A ladder of bounds on the lowest ¹Σ⁺, ³Σ⁺ and ³Π levels of He₃H₂⁶⁺ (line, R = 1.5 bohr)

Two electrons move in the continuum around fixed nuclei: He(1), He(2), H(1), H(2) and He(3) lie on a line in that order, with spacing R, where R = 1.5. In atomic units Ĥ = h₁ + h₂ + 1/r₁₂, with h = −∇²/2 − 2/r_He(1) − 2/r_He(2) − 1/r_H(1) − 1/r_H(2) − 2/r_He(3). Energies omit the nuclear repulsion, 1/1.5 + 2·2/1.5 + 4/1.5 + 3·2/3 + 2/4.5 + 4/4.5 + 4/6 = 10. The point group is C∞v, of whose rotations about the z axis only multiples of 45° are used to sort the states. In each of the sectors ¹Σ⁺ (totally symmetric), ³Σ⁺ and ³Π (transforming like x), the levels are E₀ ≤ E₁ ≤ …, with each multiplet counted once. Enclose E₀.

Bounds are rounded outwards (lower ones and ρ down, upper ones up). Percentage gaps come from the printed numbers.

The simplest bound unites the centres. With the hydrogen-like g_A = −∇²/2 − 8/r_A, h = (1/4)g_He(1) + (1/4)g_He(2) + (1/8)g_H(1) + (1/8)g_H(2) + (1/4)g_He(3), so dropping the repulsion and filling each g's shells gives at least −64 for singlets (1s²) and −40 for triplets (1s 2s). The states of h below −1.43 are counted by the eigenvalues above 1 of its Birman–Schwinger kernel. Expanding that in 3250 Sturmians, with a bound on the rest, shows that eigenvalue number 25 is at most 0.992, so there are only 24: 10×σ + 5×π + 2×δ. Gaussian orbitals |i⟩ approximate those, and 3×σ + 3×π more allow for correlation. Bounds on their residuals prove h ≥ Σ eᵢ|i⟩⟨i| − 1.43(1 − P), where P projects on all 33. These are the main ones used below, with their radius about the centre of charge, their mean inverse distance from each kind of centre (which shows where they sit) and their e:

orbital | √⟨r²⟩ | ⟨1/r_He(1)⟩ | ⟨1/r_He(2)⟩ | ⟨1/r_H(1)⟩ | ⟨1/r_H(2)⟩ | ⟨1/r_He(3)⟩ | e
1σ | 1.83 | 0.94 | 1.80 | 0.61 | 0.32 | 0.21 | −4.879
2σ | 2.48 | 1.50 | 0.85 | 0.60 | 0.38 | 0.31 | −4.004
3σ | 2.96 | 0.35 | 0.34 | 0.40 | 0.80 | 1.62 | −3.899
4σ | 1.91 | 0.45 | 0.66 | 1.04 | 0.77 | 0.62 | −3.376
1π | 2.1 | 0.52 | 0.72 | 0.54 | 0.34 | 0.23 | −2.698
2π | 2.6 | 0.35 | 0.40 | 0.49 | 0.54 | 0.41 | −2.300
3π | 3.1 | 0.40 | 0.40 | 0.42 | 0.42 | 0.43 | −1.984

¹Σ⁺ has 13·14/2 (σ⊗σ) + 8·9/2 (π⊗π) + 2·3/2 (δ⊗δ) = 130 configurations. ³Σ⁺ has 13·12/2 (σ⊗σ) + 8·7/2 (π⊗π) + 2·1/2 (δ⊗δ) = 107 configurations. ³Π has 13·8 (σ⊗π) + 8·2 (π⊗δ) = 120 configurations. Without repulsion a configuration has its bare energy, the sum of its e. A state with an electron outside P is only known to lie above −4.879 − 1.43 = −6.309, a ceiling on every bound from these orbitals. Bazley's projection restores part of the repulsion: by Cauchy–Schwarz, 1/r₁₂ is at least the operator that is (Q r₁₂ Q)⁻¹ on a set Q of configurations and 0 elsewhere, so that replacement lowers every level.

Alone in Q, a configuration is lifted by 1/⟨r₁₂⟩, which is less than its true ⟨1/r₁₂⟩, while the others stay at their bare energies. The lowest few are:

sector | configuration | bare | ⟨r₁₂⟩ | bare + 1/⟨r₁₂⟩ | ⟨1/r₁₂⟩
¹Σ⁺ | (1σ)² | −4.879 − 4.879 = −9.758 | 1.198 | −8.92 | 1.14
¹Σ⁺ | 1σ 2σ | −4.879 − 4.004 = −8.883 | 1.543 | −8.23 | 0.984
¹Σ⁺ | 1σ 3σ | −4.879 − 3.899 = −8.778 | 4.175 | −8.54 | 0.333
¹Σ⁺ | 1σ 4σ | −4.879 − 3.376 = −8.255 | 2.626 | −7.87 | 0.594
³Σ⁺ | 1σ 2σ | −4.879 − 4.004 = −8.883 | 2.079 | −8.40 | 0.579
³Σ⁺ | 1σ 3σ | −4.879 − 3.899 = −8.778 | 4.224 | −8.54 | 0.276
³Σ⁺ | 1σ 4σ | −4.879 − 3.376 = −8.255 | 2.696 | −7.88 | 0.460
³Σ⁺ | 2σ 3σ | −4.004 − 3.899 = −7.903 | 4.962 | −7.70 | 0.225
³Π | 1σ 1π | −4.879 − 2.698 = −7.577 | 2.001 | −7.08 | 0.593
³Π | 1σ 2π | −4.879 − 2.300 = −7.179 | 3.219 | −6.87 | 0.378
³Π | 1σ 3π | −4.879 − 1.984 = −6.863 | 3.369 | −6.57 | 0.387
³Π | 2σ 1π | −4.004 − 2.698 = −6.702 | 2.420 | −6.29 | 0.502

With Q made of all configurations of the lowest orbitals (140 s in all), each sector's first two levels are bounded as follows:

orbitals | size of Q in ¹Σ⁺ | E₀ ≥ | E₁ ≥ | size of Q in ³Σ⁺ | E₀ ≥ | E₁ ≥ | size of Q in ³Π | E₀ ≥ | E₁ ≥
1 | 1 | −8.924 | −8.883 | 0 | −8.883 | −8.778 | 0 | −7.577 | −7.179
2 | 3 | −8.908 | −8.778 | 1 | −8.778 | −8.403 | 0 | −7.577 | −7.179
3 | 6 | −8.901 | −8.559 | 3 | −8.562 | −8.335 | 0 | −7.577 | −7.179
4 | 10 | −8.886 | −8.555 | 6 | −8.559 | −8.324 | 0 | −7.577 | −7.179
7 | 16 | −8.871 | −8.555 | 10 | −8.558 | −8.316 | 5 | −7.179 | −7.074
12 | 27 | −8.863 | −8.554 | 18 | −8.558 | −8.316 | 18 | −7.070 | −6.842
17 | 52 | −8.858 | −8.554 | 39 | −8.557 | −8.307 | 30 | −7.068 | −6.841
24 | 73 | −8.850 | −8.554 | 56 | −8.557 | −8.305 | 60 | −7.059 | −6.835
28 | 102 | −8.843 | −8.554 | 82 | −8.557 | −8.301 | 84 | −7.057 | −6.831
33 | 130 | −8.822 | −8.553 | 107 | −8.557 | −8.297 | 120 | −7.049 | −6.827

For a normalized ψ of K symmetrized correlated Gaussians, λ = ⟨Ĥ⟩ is an upper bound and r = (Ĥ − λ)ψ is the residual. If λ < ρ ≤ E₁, then (Ĥ − E₀)(Ĥ − ρ) ≥ 0, which gives Temple's E₀ ≥ λ − ‖r‖²/(ρ − λ). Even with half its kinetic energy, h is certified to stay above −8.7. So with T the electrons' kinetic energy and any s > 0, Ĥ + c ≥ (T + s)/2 for c = 17.4 + s/2. Dividing the product by Ĥ + c discounts the residual's short wavelengths, and gives the weighted bound E₀ ≥ λ − μ(ρ + c)/(ρ − λ) for a certified μ ≥ 2⟨r|(T + s)⁻¹|r⟩. Both norms are rounded up far enough to cover the rounding of λ.

¹Σ⁺ has ρ = −8.553, s = 5 and c = 19.9:

K | λ | ‖r‖² | μ | Temple's bound | weighted bound | seconds
4 | −8.615 | 8.00 | 0.217 | −137.7 | −48.330 | 0.1
8 | −8.712 | 5.32 | 0.0813 | −42.2 | −14.514 | 0.3
16 | −8.748 | 3.61 | 0.0302 | −27.3 | −10.506 | 0.6
32 | −8.762 | 2.34 | 0.00798 | −20.0 | −9.196 | 1.3
64 | −8.766 | 1.20 | 0.00198 | −14.40 | −8.872 | 3.6
128 | −8.7673 | 0.554 | 0.000276 | −11.36 | −8.7820 | 11
256 | −8.76747 | 0.205 | 2.95×10⁻⁵ | −9.724 | −8.76904 | 45

In the last row ρ − λ = 0.21447, so the weighted bound subtracts 2.95×10⁻⁵·11.347/0.21447 ≤ 0.00157.

³Σ⁺ has ρ = −8.297, s = 5 and c = 19.9:

K | λ | ‖r‖² | μ | Temple's bound | weighted bound | seconds
4 | −8.309 | 7.98 | 0.209 | −673.4 | −210.395 | 0.1
8 | −8.446 | 6.64 | 0.125 | −53.1 | −18.181 | 0.3
16 | −8.510 | 4.31 | 0.0429 | −28.8 | −10.847 | 0.7
32 | −8.531 | 2.65 | 0.0119 | −19.9 | −9.122 | 1.8
64 | −8.537 | 1.43 | 0.00274 | −14.50 | −8.670 | 4.7
128 | −8.5388 | 0.617 | 0.000373 | −11.10 | −8.5567 | 15
256 | −8.53899 | 0.266 | 3.71×10⁻⁵ | −9.64 | −8.54077 | 56

In the last row ρ − λ = 0.24199, so the weighted bound subtracts 3.71×10⁻⁵·11.603/0.24199 ≤ 0.00178.

³Π has ρ = −6.827, s = 5 and c = 19.9 (its Gaussians also reach ³Φ, which Bazley's bound puts above −6.309):

K | λ | ‖r‖² | μ | Temple's bound | weighted bound | seconds
4 | −6.892 | 3.57 | 0.107 | −61.9 | −28.413 | 0.2
8 | −6.977 | 3.29 | 0.0597 | −29.0 | −12.181 | 0.4
16 | −7.016 | 2.38 | 0.0266 | −19.7 | −8.856 | 0.9
32 | −7.032 | 1.34 | 0.00825 | −13.57 | −7.559 | 3.2
64 | −7.036 | 0.757 | 0.00194 | −10.66 | −7.158 | 7.6
128 | −7.0371 | 0.444 | 0.000473 | −9.16 | −7.0666 | 22
256 | −7.03730 | 0.176 | 9.21×10⁻⁵ | −7.875 | −7.04303 | 94

In the last row ρ − λ = 0.21030, so the weighted bound subtracts 9.21×10⁻⁵·13.073/0.21030 ≤ 0.00573.

Here are the lower bounds together. In brackets is each one's gap to the best upper bound, relative to the ionization energy (the ion's ground energy, from a separate trial function, less this level's upper bound: −4.877 + 8.767 = 3.890 for ¹Σ⁺, −4.877 + 8.538 = 3.661 for ³Σ⁺, −4.877 + 7.037 = 2.160 for ³Π).

method | ¹Σ⁺ | ³Σ⁺ | ³Π
united centres | −64 (1420%) | −40 (859%) | −40 (1526%)
bare | −9.758 (25%) | −8.883 (9.4%) | −7.577 (25%)
Bazley, one configuration | −8.924 (4.0%) | −8.778 (6.5%) | −7.179 (6.6%)
Bazley, 33 orbitals | −8.822 (1.4%) | −8.557 (0.49%) | −7.049 (0.54%)
Temple | −9.724 (25%) | −9.64 (30%) | −7.875 (39%)
weighted | −8.76904 (0.040%) | −8.54077 (0.049%) | −7.04303 (0.27%)
E₀ ∈ | [−8.76904, −8.76747] | [−8.54077, −8.53899] | [−7.04303, −7.03730]

³Σ⁺ − ¹Σ⁺ is in [0.22670, 0.23005], and the first row whose bound on ³Σ⁺ proves that order is "Bazley, 33 orbitals". ³Π − ¹Σ⁺ is in [1.72444, 1.73174], and the first row whose bound on ³Π proves that order is "bare". Adding 10 for the centres puts ¹Σ⁺ above 1.230, at least 5.230 above separated ground-state He⁺ + He⁺ + He²⁺ + H⁺ + H⁺ (−2 − 2 = −4). Adding 10 for the centres puts ³Σ⁺ above 1.459, at least 5.459 above separated ground-state He⁺ + He⁺ + He²⁺ + H⁺ + H⁺. The lowest triplet is ³Σ⁺, as the same methods give ³Π ≥ −7.04303, ³Δ ≥ −6.359 and at least −6.309 in every other sector. The last trial functions have these means, which are not bounds (Σ runs over the electrons, and equivalent centres are averaged):

state | kinetic energy | r₁₂ | 1/r₁₂ | Σ1/r_He(1) | Σ1/r_He(2) | Σ1/r_H(1) | Σ1/r_H(2) | Σ1/r_He(3)
¹Σ⁺ | 3.406 | 1.54 | 0.849 | 2.122 | 3.037 | 1.209 | 0.634 | 0.430
³Σ⁺ | 3.722 | 4.53 | 0.235 | 1.184 | 2.015 | 1.004 | 1.165 | 1.965
³Π | 2.752 | 2.59 | 0.467 | 1.416 | 2.272 | 1.143 | 0.732 | 0.503